A moment hierarchy for spins 3/2 on an 11-site fragment of the face-centred cubic lattice

All 11 sites have spin s = 3/2. H = Σ J Sᵢ·Sⱼ over 24 bonds:
J = 1 on 1–3, 1–4, 2–3, 2–6, 3–4, 3–5, 3–6, 3–7, 4–6, 4–7, 4–8, 4–9, 5–7, 6–7, 6–8, 6–10, 7–9, 7–10, 8–9, 8–10, 8–11, 9–10, 9–11, 10–11
It has 4,194,304 states and 6 site symmetries. Enclose its ground-state energy E₀.

Bounds are rounded outwards (lower ones down, upper ones up). Gaps and percentages come from the printed bounds.

Luttinger–Tisza. As a matrix, J + diag(μ) ⪰ 0 for μ = 1.24 on {1,2,5}, 2.56 on {3}, 2.77 on {4,6,7}, 2.05 on {8,9,10} and 1.09 on {11}. Then H + ½Σ μSᵢ² is a sum of squares, and E₀ ≥ −½Σ μ s(s+1) = −½(3×1.24×3.75 + 2.56×3.75 + 3×2.77×3.75 + 3×2.05×3.75 + 1.09×3.75) ≥ −40.932. With s² instead, unentangled states have ⟨H⟩ ≥ −24.559.

Or split H into solvable pieces and their symmetry images, and add up the minima. S(A) sums the spins on the sites A:
  0.5 S(8,9,10,11)² ≥ 0
  0.5 S(1,3,4)² ≥ 0.5×(1/2)×(3/2) = 0.375; likewise S(2,3,6)² and S(3,5,7)²
  0.5 S(4,6,8)² ≥ 0.5×(1/2)×(3/2) = 0.375; likewise S(4,7,9)² and S(6,7,10)²
Subtract the squares' s(s+1) terms, 11×3.75 = 41.25. So E₀ ≥ 3×0.375 + 3×0.375 − 41.25 = −39. Luttinger–Tisza's optimum would make 0.5 S(4,6,8)² ≈ 0.02, below its minimum.

From above, couple spins of sizes a and b to c (a ⊗ b → c), step by step. In a coupled state Sᵢ acts as gᵢS(A) (projection theorem), with g = 1 at first. Joining A to B adds the energy K times the product S(A)·S(B), where K = Σ J gᵢgⱼ over the bonds between them:
  Align S(1,7,8) to 9/2: g = 1/3.
  Align S(3,6) to 3: g = 1/2, inner bonds 1×2.25 = 2.25.
  Align S(4,5,10) to 9/2: g = 1/3.
  S(1,7,8) with S(4,5,10), 9/2 ⊗ 9/2 → 4: product (20 − 24.75 − 24.75)/2 = −14.75, K = 6×1×(1/3)×(1/3) = 2/3, energy −59/6; g scales by 1/2 and 1/2.
  S(1,4,5,7,8,10) with S₂, 4 ⊗ 3/2 → 11/2: product (35.75 − 20 − 3.75)/2 = 6, K = 0, energy 0; g scales by (20 + 6)/35.75 = 8/11 and 3/11.
  S(1,2,4,5,7,8,10) with S(3,6), 11/2 ⊗ 3 → 5/2: product (8.75 − 35.75 − 12)/2 = −19.5, K = 8×1×(4/33)×(1/2) + 2×1×(3/11)×(1/2) = 25/33, energy −325/22; g scales by (35.75 − 19.5)/8.75 = 13/7 and −6/7.
  S(1…8,10) with S₁₁, 5/2 ⊗ 3/2 → 3: product (12 − 8.75 − 3.75)/2 = −0.25, K = 2×1×(52/231) = 104/231, energy −26/231; g scales by (8.75 − 0.25)/12 = 17/24 and 7/24.
  S(1…8,10,11) with S₉, 3 ⊗ 3/2 → 3/2: product (3.75 − 12 − 3.75)/2 = −6, K = 4×1×(221/1386) + 1×(7/24) = 5153/5544, energy −5153/924.
So E₀ ≤ 2.25 − 59/6 − 325/22 − 26/231 − 5153/924 = −617/22, with S = 3/2.

Matrix-product states of spin 3/2 keeping 10, 30, 100 and 300 multiplets (4 s) certify E₀ ≤ −29.933, −30.645, −30.738 and −30.740. From below, minimize ⟨H⟩ over moments that obey ⟨O†O⟩ ≥ 0 for O in a growing span of operators, and two commutator conditions that any ground state meets. Quadratics are Sᵢ·Sⱼ, Sᵢ×Sⱼ and the symmetric traceless tensors SᵢᵃSⱼᵇ (also with i = j). Gaps are relative to the best trial energy, −30.740:
  the identity and the 11 spins, which is Luttinger–Tisza with the best μ (16 moments, <0.1 s): E₀ ≥ −40.847, gap 33%
  + quadratics on the 24 bonds (175 moments, 0.1 s): E₀ ≥ −32.941, gap 7.2%
  + quadratics on 48 pairs within distance 2 (321 moments, 0.3 s): E₀ ≥ −32.228, gap 4.8%
  + quadratics on all 55 pairs (329 moments, 0.3 s): E₀ ≥ −32.058, gap 4.3%
  + ⟨[H, Sᵢ·Sⱼ×Sₖ]⟩ = 0 (329 moments, 0.2 s): E₀ ≥ −32.015, gap 4.1%
  + ⟨[O†, [H, O]]⟩ ≥ 0 (329 moments, 1 s): E₀ ≥ −31.873, gap 3.7%
  + Sᵢ(Sⱼ·Sₖ) and Sᵢ·Sⱼ×Sₖ on connected sites (2516 moments, 12 s): E₀ ≥ −31.325, gap 1.9%
So −2.8478 ≤ E₀/11 ≤ −2.7945. Entanglement gains at least −24.559 + 30.74 = 6.181, and the enclosure's width, 0.585, is 9.5% of that.

The quadratics gain 8.789 in reaching −32.058. That bound falls to −33.284 (14% of the gain lost) without Sᵢ·Sⱼ, falls to −38.642 (75% of the gain lost) without Sᵢ×Sⱼ and falls to −32.098 (under 1% of the gain lost) without the tensors.

Uncertified mean ⟨Sᵢ·Sⱼ⟩ in the last relaxation (trial state in brackets), for 30 of the 55 pairs:
  distance 1: −1.87 (−1.85) on 3 pairs like 1–3, −2.10 (−2.05) on 3 pairs like 1–4, −0.31 (−0.25) on 3 pairs like 3–4, −1.12 (−1.18) on 3 pairs like 4–6, −1.47 (−1.39) on 6 pairs like 4–8, −0.80 (−0.81) on 3 pairs like 8–9, −1.31 (−1.31) on 3 pairs like 8–11
  distance 2: 0.31 (0.24) on 3 pairs like 1–2
  distance 3: −1.64 (−1.51) on 3 pairs like 1–10
The pieces' gap of 27% arises as the trial state's unrounded correlations give 0.5 S(8,9,10,11)² ≈ 1.1 against 0, 0.5 S(1,3,4)² ≈ 1.5 against 0.375 and 0.5 S(4,6,8)² ≈ 1.7 against 0.375.

With ⟨H⟩ at most the trial energy, quadratics and commutators certify that in any ground state ⟨Sᵢ·Sⱼ⟩, averaged over the 3 pairs like 3–4, is in [−1.22, 0.67], which leaves its sign open. Likewise S(S+1) ≤ 18, so the total spin is at most 7/2.